Ground-state positivity for a compass model in a field on a triangle with a tail

Each site has a spin ½ with Pauli matrices X, Y, Z, and a string is a product of these. Without a trial state, bound ⟨O⟩ from below in every ground state, for
  (a) H = Z₁Z₂ + Y₁Y₃ + X₂X₃ + 3Z₃Z₄ − X₁ − X₂ − 2X₃ − X₄ − 2Z₁ − 2Z₂ − Z₃ − Z₄
    O = −Z₃Z₄
  (b) H = −X₁X₂ − 3Y₁Y₃ + 2Z₂Z₃ − 3X₃X₄ − X₁ − X₂ − 2X₃ − X₄ − 2Z₁ − Z₂ − Z₃ − 2Z₄
    O = Z₄
  (c) H = −4X₁X₂ − Z₁Z₃ − Y₂Y₃ − X₃X₄ − X₁ − X₂ − X₃ − X₄ − Z₁ − Z₂ − Z₃ − 2Z₄
    O = Z₄

Lower bounds are rounded down. Percentages come from the rounded numbers as printed.

(a) No operator A can lower a ground state's energy E₀, so ⟨A†[H, A]⟩ = ⟨A†(H − E₀)A⟩ ≥ 0. Write Re for the Hermitian part. Squares have nonnegative means in any state. A commutator with H has mean 0 in any eigenstate. Take
  A₁ = 8Y₄ + 4iZ₃X₄ + 7iZ₄
    [H, A₁] = −8Y₁X₃X₄ + 8X₂Y₃X₄ − 48iZ₃X₄ − 38Y₄ − 16Y₃X₄ − 16iZ₄ + 8Z₃Y₄ + 16iX₄
    Re(A₁†[H, A₁]) = −608 − 32Y₁Y₃ − 32X₂X₃ − 536Z₃Z₄ + 64X₃ + 394X₄ + 128Z₃ + 160Z₄ − 56Z₃X₄ − 56Y₁X₃Y₄ + 56X₂Y₃Y₄ − 112Y₃Y₄
  A₂ = 7 + 11Z₃Z₄ + Y₁Y₃ + X₂X₃ − 2X₃ − 3Z₃ − Z₄ − 7iZ₃Y₄
    A₂†A₂ = 235 + 160Z₃Z₄ + 14Y₁Y₃ + 14X₂X₃ − 28X₃ − 64Z₃ − 80Z₄ − 154X₄ − 2Y₁Y₃Z₄ + 14Y₁X₃Y₄ − 4X₂ − 2X₂X₃Z₄ − 14X₂Y₃Y₄ + 4X₃Z₄ + 28Y₃Y₄ + 14Z₃X₄
  i[H, Z₃Y₄]/2 = −Y₁X₃Y₄ + X₂Y₃Y₄ + 3X₄ − 2Y₃Y₄ + Z₃Z₄ − Z₃X₄, whose mean is 0
Let W = Re(A₁†[H, A₁]) + 2A₂†A₂ − 28(i[H, Z₃Y₄]/2), and compare it with O term by term:
operator | coefficient in W | in 244·O
Z₃Z₄ | −536 + 2·160 − 28 = −244 | −244
Y₁Y₃ | −32 + 2·14 = −4 | 0
X₂X₃ | −32 + 2·14 = −4 | 0
X₃ | 64 + 2·(−28) = 8 | 0
X₄ | 394 + 2·(−154) − 28·3 = 2 | 0
Z₃ | 128 + 2·(−64) = 0 | 0
Z₄ | 160 + 2·(−80) = 0 | 0
Z₃X₄ | −56 + 2·14 − 28·(−1) = 0 | 0
Y₁X₃Y₄ | −56 + 2·14 − 28·(−1) = 0 | 0
X₂Y₃Y₄ | 56 + 2·(−14) − 28 = 0 | 0
Y₃Y₄ | −112 + 2·28 − 28·(−2) = 0 | 0
Y₁Y₃Z₄ | 2·(−2) = −4 | 0
X₂ | 2·(−4) = −8 | 0
X₂X₃Z₄ | 2·(−2) = −4 | 0
X₃Z₄ | 2·4 = 8 | 0
1 | −608 + 2·235 = −138 | 0
So 244·O = W + 138 + 4Y₁Y₃ + 4X₂X₃ − 8X₃ − 2X₄ + 4Y₁Y₃Z₄ + 8X₂ + 4X₂X₃Z₄ − 8X₃Z₄. As ⟨W⟩ ≥ 0 and no string's mean exceeds 1 in size, ⟨O⟩ ≥ (138 − 4 − 4 − 8 − 2 − 4 − 8 − 4 − 8)/244 = 24/61 ≥ 0.3934.

Numerically (uncertified) the mean is 0.668, of which the bound proves 59%.

(b) Take
  A₁ = 9X₄ + 4iY₄
    [H, A₁] = 24X₃Z₄ + 8Z₄ − 36iY₄ − 16X₄
    Re(A₁†[H, A₁]) = −288 + 96X₃X₄ + 32X₄ + 388Z₄
  A₂ = 6 − 5X₃X₄ − X₄ − 2iX₃Y₄
    A₂†A₂ = 66 − 60X₃X₄ − 12X₄ + 10X₃ − 20Z₄ − 4X₃Z₄
  i[H, Y₄]/2 = 3X₃Z₄ + Z₄ − 2X₄, whose mean is 0
Let W = 2Re(A₁†[H, A₁]) + 3A₂†A₂ + 4(i[H, Y₄]/2):
operator | in W | in 720·O
Z₄ | 2·388 + 3·(−20) + 4 = 720 | 720
X₃X₄ | 2·96 + 3·(−60) = 12 | 0
X₄ | 2·32 + 3·(−12) + 4·(−2) = 20 | 0
X₃ | 3·10 = 30 | 0
X₃Z₄ | 3·(−4) + 4·3 = 0 | 0
1 | 2·(−288) + 3·66 = −378 | 0
So 720·O = W + 378 − 12X₃X₄ − 20X₄ − 30X₃. Thus ⟨O⟩ ≥ (378 − 12 − 20 − 30)/720 = 79/180 ≥ 0.4388.

Numerically the mean is 0.501, of which the bound proves 88%.

(c) Take
  A₁ = 3X₄ + 2iY₄
    [H, A₁] = 4X₃Z₄ + 4Z₄ − 12iY₄ − 8X₄
    Re(A₁†[H, A₁]) = −48 + 8X₃X₄ + 8X₄ + 52Z₄
  A₂ = 2 − 4X₃X₄ − 2iX₃Y₄ − iY₄
    A₂†A₂ = 25 − 16X₃X₄ − 16Z₄ − 8X₃Z₄ + 4X₃
  i[H, Y₄]/2 = X₃Z₄ + Z₄ − 2X₄, whose mean is 0
Let W = 2Re(A₁†[H, A₁]) + A₂†A₂ + 8(i[H, Y₄]/2):
operator | in W | in 96·O
Z₄ | 2·52 − 16 + 8 = 96 | 96
X₃X₄ | 2·8 − 16 = 0 | 0
X₄ | 2·8 + 8·(−2) = 0 | 0
X₃Z₄ | −8 + 8 = 0 | 0
X₃ | 4 | 0
1 | 2·(−48) + 25 = −71 | 0
So 96·O = W + 71 − 4X₃. Thus ⟨O⟩ ≥ (71 − 4)/96 = 67/96 ≥ 0.6979.

Numerically the mean is 0.756, of which the bound proves 92%.